Weighted Anderson clusters for the spin-(½, 1, 1, ½) Heisenberg tetramerized chain

Each cell n ∈ ℤ has spins aₙ, bₙ, cₙ and dₙ of lengths ½, 1, 1 and ½ (ħ = 1), and

H = Σₙ [aₙ·bₙ + bₙ·cₙ + cₙ·dₙ + 0.75 dₙ·aₙ₊₁].

Bound the ground-state energy per cell, e, by sharing each coupling among its copies in a finite cluster, equally and then optimally.

Gaps and percentage ranges come from the printed, rounded bounds, and the ranges are rounded outwards (lower ends down, upper ends up).

If the translates of K add up to H, then e is at least K's lowest level. All bounds are verified and rounded outwards. On the consecutive sites a₁, b₁, c₁, d₁, a₂ (written a₁…a₂), equal shares give

K = a₁·b₁ + b₁·c₁ + c₁·d₁ + (3/4) d₁·a₂.

The sectors of K begin at −3.5401 for total spin ½ (6 multiplets), −2.504 for 3/2 (7), −0.631 for 5/2 (4) and 2.1875 for 7/2 (1). So e ≥ −3.541.

On a₁…b₂, equal shares give

K = (1/2) (a₁·b₁ + a₂·b₂) + b₁·c₁ + c₁·d₁ + (3/4) d₁·a₂.

The sectors of K begin at −3.524 for total spin ½ (13 multiplets), −3.123 for 3/2 (17), −2.149 for 5/2 (12), −0.470 for 7/2 (5) and 2.1875 for 9/2 (1). So e ≥ −3.524.

The lowest multiplet has ⟨a₁·b₁⟩ = −0.892 and ⟨a₂·b₂⟩ = −0.926. To first order, moving part of a positive coupling to a copy with a higher mean raises the level. Optimizing and rounding gives

K = 0.6 a₁·b₁ + 0.4 a₂·b₂ + b₁·c₁ + c₁·d₁ + 0.75 d₁·a₂.

The sectors of K begin at −3.522 for total spin ½, −3.123 for 3/2, −2.197 for 5/2, −0.492 for 7/2 and 2.1875 for 9/2. So e ≥ −3.522.

Matrix-product states of bond dimension χ give e ≤ −3.350 (χ = 2), −3.422 (χ = 4) and −3.4675 (χ = 8 to 48). For 11 of the 24 clusters tried, picked by their results, the table has the lower bound with equal shares, that level's total spin, and the bound with optimized shares. A gap is the distance to −3.4675 as a fraction of |e| ≈ 3.4675.

cluster | spins | states | equal shares | total spin | gap | optimized | gap | time
a₁…a₂ | 5 | 72 | −3.541 | ½ | 2.1% | −3.541 | 2.1% | 0.01 s
d₁…a₃ | 6 | 144 | −3.515 | 0 | 1.4% | −3.515 | 1.4% | 0.01 s
a₁…b₂ | 6 | 216 | −3.524 | ½ | 1.6% | −3.522 | 1.6% | 0.02 s
c₁…d₂ | 6 | 216 | −3.524 | ½ | 1.6% | −3.522 | 1.6% | 0.03 s
b₁…c₂ | 6 | 324 | −3.539 | 0 | 2.1% | −3.539 | 2.1% | 0.01 s
a₁…c₂ | 7 | 648 | −3.529 | ½ | 1.8% | −3.486 | 0.53% | 0.06 s
a₁…d₂ | 8 | 1296 | −3.532 | 0 | 1.9% | −3.486 | 0.53% | 0.1 s
a₁…a₃ | 9 | 2592 | −3.506 | ½ | 1.1% | −3.4741 | 0.19% | 0.06 s
d₁…a₄ | 10 | 5184 | −3.487 | 0 | 0.56% | −3.4738 | 0.18% | 0.3 s
c₁…a₄ | 11 | 15552 | −3.506 | 1 | 1.1% | −3.4710 | 0.10% | 0.8 s
d₁…b₄ | 11 | 15552 | −3.506 | 1 | 1.1% | −3.4710 | 0.10% | 0.8 s

So −3.4710 ≤ e ≤ −3.4675. The lower bound comes from the row d₁…b₄, whose shares are listed below. Optimized, a₁…c₂ already beats the −3.487 of ten spins with equal shares. The cluster b₁…c₂, which cuts a₁·b₁ on the left and c₂·d₂ on the right, leaves an optimized gap of 0.0715, which is 1.5 times the 0.0475 of d₁…a₃, which cuts c₁·d₁ on the left and a₃·b₃ on the right. On a₁…a₃ optimizing gains 0.0319. With the rest kept equal, reweighting aₙ·bₙ, bₙ·cₙ and cₙ·dₙ alone recovers 83% of the unrounded gain; dₙ·aₙ₊₁ alone, 45% (separate gains need not add up).

On d₁…b₄, the rounded shares below, listed from left to right, prove e ≥ −3.4710. At the optimum, some state of the lowest level gives all copies of a term one mean. The means are uncertified.

term | copies' means at equal shares | new shares | common mean at the optimum | trial state
aₙ·bₙ | −0.78, −0.90, −0.98 | 0.33, 0.66, 0.01 | −0.914 | −0.921
bₙ·cₙ | −1.57, −1.55 | 0.49, 0.51 | −1.517 | −1.511
cₙ·dₙ | −0.89, −0.91 | 0.63, 0.37 | −0.914 | −0.921
dₙ·aₙ₊₁ | −0.37, −0.15, −0.13 | 0.12, 0.49, 0.14 | −0.167 | −0.153

The classical energy is −2.1875, so fluctuations deepen it by 58.5 to 58.7%. Linear spin-wave theory gives −3.3080, above [−3.4710, −3.4675].

With coupling J on dₙ·aₙ₊₁, the cluster a₁…b₂ has these rounded best shares. The upper bounds use χ ≤ 16.

J | equal-share bound | shares of aₙ·bₙ | e ≥ | e ≤
0.375 | −3.462 | 1, 0 | −3.443 | −3.426
1.125 | −3.635 | 0.45, 0.55 | −3.635 | −3.543
1.5 | −3.790 | 1/3, 2/3 | −3.782 | −3.660
2.25 | −4.194 | 0.25, 0.75 | −4.161 | −4.063